Inner projections for two particles on a sphere, with dipolar repulsion

Two spin-½ fermions on the surface of a sphere in ℝ³ have H = −½(∇₁² + ∇₂²) + V, with V = 2/r³ along the chord r, for unit radius. E is the lowest level of symmetry ¹S, whose states are functions of r alone.

Bounds are rounded outwards (lower ones down, upper ones up). Gaps come from the printed numbers.

Write the state as f(r) times the free state with orbital momenta 0 and 0. On f, H = K + V, and means ⟨…⟩ have the weight r on [0, 2]. Here Krᵏ = ¼k(k + 2) rᵏ − k² rᵏ⁻², so Kr = −1/r + (3/4)r and Kr² = −4 + 2r². Its levels are 0, 2, 6, … ⟨Krᵏ⟩ = 0 and ⟨r⟩ = 4/3 give ⟨r⁻¹⟩ = 1, ⟨r²⟩ = 2, ⟨r³⟩ = 16/5, ⟨r⁴⟩ = 16/3, ⟨r⁵⟩ = 64/7, ⟨r⁶⟩ = 16 and ⟨r⁷⟩ = 256/9.

Schwarz's inequality gives V ≥ |g⟩⟨g|/⟨g²/V⟩ for any g. Choosing g = (K − ε)f makes this weaker repulsion solvable: it lifts as many of K's levels above ε as the quadratic form G = ⟨fg⟩ + ⟨g²/V⟩ has negative directions. Try f = 1, with Kf = 0 and 1/V = r³/2:
⟨r³f²⟩ = ⟨r³⟩ = 16/5.
So G = (8/5)ε² − ε, negative from 0 to 0.625. Hence E ≥ 0.625.

At ε = 0.969, one level must be lifted:
f = 1 − 3.8r − 1.3r²
g = 3.8/r + 4.231 + 0.8322r − 1.3403r²
⟨fg⟩ ≈ ⟨3.8/r − 10.209 − 20.1856r − 10.00296r² + 4.01128r³ + 1.74239r⁴⟩ ≈ −31.2002
⟨g²/V⟩ ≈ ⟨7.22r + 16.0778r² + 12.11304r³ − 1.572102r⁴ − 5.324531r⁵ − 1.115398r⁶ + 0.898202r⁷⟩ ≈ 31.1805.
G ≈ −0.0197 < 0, so E ≥ 0.969. Bazley's projection on 1, 2, 4, 8 and 16 of K's eigenfunctions gives 0.625, 0.930, 0.9786, 0.97979 and 0.979980.

Building f from the first n of 1, r, r², …, with Rayleigh–Ritz in r, r², r³, …, encloses E. Gaps are relative to V's shift of this level, about 0.980.
n | lower | upper | gap | time
2 | 0.937 | 0.995 | 5.9% | 10 ms
3 | 0.969 | 0.981 | 1.2% | 10 ms
4 | 0.9780 | 0.9806 | 0.27% | 10 ms
6 | 0.97996 | 0.98015 | 0.019% | 20 ms
8 | 0.979983 | 0.980016 | 0.0034% | 30 ms
12 | 0.98001004 | 0.98001086 | 8.4×10⁻⁵% | 70 ms
16 | 0.980010184 | 0.980010238 | 5.5×10⁻⁶% | 0.11 s
So 0.980010184 ≤ E ≤ 0.980010238.